The order of the levels of a hollow exponential well

In the continuum in three dimensions, H = −∇² + V(r) (ħ = 1, mass ½), with V(r) = −30r e^(−r). A level's label starts with its number of radial nodes plus one. In what order do the lowest levels come, and how short a proof does each step have?

Bounds are rounded outwards (lower ones down, upper ones up), and each staircase's heights away from the curve that it bounds, sometimes with an extra margin. Gaps between levels come from the printed numbers.

At a fixed energy ε, the reduced radial function obeys w″ = Qw, with Q = ℓ(ℓ + 1)/r² + (V − ε). By Sturm's theorem its zeros count the sector's levels below ε, and raising Q can only remove zeros. So a staircase above Q can prove that one level is below ε, and a staircase below Q that the next is above. The table lists consecutive levels from a validated integration, with the running number of states, not counting spin. It then gives the gap to the next level, between the middles of their intervals and relative to the lower one's binding energy, a separating ε, and the fewest steps found for the two staircases, with at most 60 each and round radii.

level | E between | states | gap | ε | steps
1s | −8.685 and −8.684 | 1 | 18% | −7.9 | 7 + 4
1p | −7.123 and −7.122 | 4 | 26% | −6.2 | 8 + 3
1d | −5.274 and −5.273 | 9 | 9.2% | −5 | 21 + 28
2s | −4.787 and −4.786 | 10 | 27% | −4.1 | 11 + 11
2p | −3.4939 and −3.4938 | 13 | 1.6% | – | none found
1f | −3.4369 and −3.4368 | 20 | 37% | −2.8 | 9 + 9
2d | −2.156 and −2.155 | 25 | 8.1% | – | none found
3s | −1.981 and −1.980 | 26 | 12% | −1.82 | 45 + 47
1g | −1.752 and −1.751 | 35 | – | – | –

Three of these pairs of staircases are written out below. On a step of height ±k², let a be k times its length. Then y = w′/w becomes k(y + k tanh a)/(k + y tanh a) for +k², and k(y − k tan a)/(k + y tan a) for −k². w starts at zero, and the last step adds a zero if it's entered with y < −k. A wall is an infinitely high step, which starts w at zero or ends the count. Each row gives the radius where a step ends, its height (proved in interval arithmetic), a, the new y and the zeros so far. The proof itself uses unrounded a and y.

For 1s < −7.9, Q = 7.9 − 30r e^(−r), and a staircase above Q must give at least one zero:
r | height | a | y | zeros
0.41 | 7.91 | 1.153 | 3.435 | 0
0.72 | −0.26 | 0.1581 | 1.617 | 0
1.35 | −2.59 | 1.014 | −0.3701 | 0
1.6 | −1.79 | 0.3345 | −0.9240 | 0
1.95 | −0.42 | 0.2268 | −1.600 | 0
2.5 | 1.75 | 0.7276 | −3.134 | 0
∞ | 7.91 | – | k ≈ 2.812 | 1

For 1p > −7.9, Q = 2/r² + 7.9 − 30r e^(−r), and a staircase below Q must give no zeros:
r | height | a | y | zeros
0.68 | 1.89 | 0.9348 | 1.876 | 0
1.8 | −1.57 | 1.403 | −0.5617 | 0
2.25 | −0.41 | 0.2881 | −1.016 | 0
∞ | 1.18 | – | k ≈ 1.086 | 0

For 2s < −4.1, Q = 4.1 − 30r e^(−r), and a staircase above Q must give at least two zeros:
r | height | a | y | zeros
0.29 | 4.11 | 0.5879 | 3.837 | 0
0.5 | −2.4 | 0.3253 | 1.806 | 0
0.71 | −4.99 | 0.4691 | 0.4778 | 0
1.35 | −6.37 | 1.615 | −17.58 | 0
2 | −4.01 | 1.302 | 0.8058 | 1
2.25 | −3.01 | 0.4337 | 0.001903 | 1
2.5 | −2.05 | 0.3579 | −0.5334 | 1
2.8 | −1 | 0.3000 | −1.009 | 1
3.2 | 0.19 | 0.1744 | −1.556 | 1
4 | 1.91 | 1.106 | −4.627 | 1
∞ | 4.11 | – | k ≈ 2.027 | 2

For 2p > −4.1, Q = 2/r² + 4.1 − 30r e^(−r), and a staircase below Q must give at most one zero:
r | height | a | y | zeros
0.43 | 6.52 | 1.098 | 3.193 | 0
0.63 | −0.93 | 0.1929 | 1.825 | 0
0.84 | −3.95 | 0.4174 | 0.6704 | 0
1.95 | −5.37 | 2.572 | 2.643 | 1
2.2 | −3.7 | 0.4809 | 0.9549 | 1
2.45 | −2.8 | 0.4183 | 0.1683 | 1
2.65 | −1.91 | 0.2764 | −0.2163 | 1
2.9 | −1.24 | 0.2784 | −0.5659 | 1
3.2 | −0.45 | 0.2012 | −0.8489 | 1
3.6 | 0.38 | 0.2466 | −1.049 | 1
∞ | 1.3 | – | k ≈ 1.140 | 1

For 1f < −2.8, Q = 12/r² + 2.8 − 30r e^(−r), and a staircase above Q must give at least one zero:
r | height | a | y | zeros
0.86 | wall | – | ∞ | 0
1.25 | 8.11 | 1.111 | 3.541 | 0
1.55 | −0.26 | 0.1530 | 1.672 | 0
2.2 | −2.03 | 0.9261 | −0.08706 | 0
2.5 | −1.43 | 0.3587 | −0.5505 | 0
2.85 | −0.66 | 0.2843 | −0.9825 | 0
3.4 | 0.44 | 0.3648 | −1.556 | 0
5 | 2.27 | 2.411 | 4.495 | 1
∞ | 2.92 | – | k ≈ 1.709 | 1

For 2d > −2.8, Q = 6/r² + 2.8 − 30r e^(−r), and a staircase below Q must give at most one zero:
r | height | a | y | zeros
0.63 | 7.85 | 1.765 | 2.971 | 0
0.87 | −0.21 | 0.1100 | 1.702 | 0
1.1 | −3.23 | 0.4134 | 0.6455 | 0
2.35 | −4.58 | 2.675 | 2.032 | 1
2.7 | −2.84 | 0.5898 | 0.5001 | 1
3 | −1.83 | 0.4058 | −0.07000 | 1
3.4 | −1.02 | 0.4040 | −0.5171 | 1
3.9 | −0.09 | 0.1500 | −0.7605 | 1
∞ | 0.82 | – | k ≈ 0.9055 | 1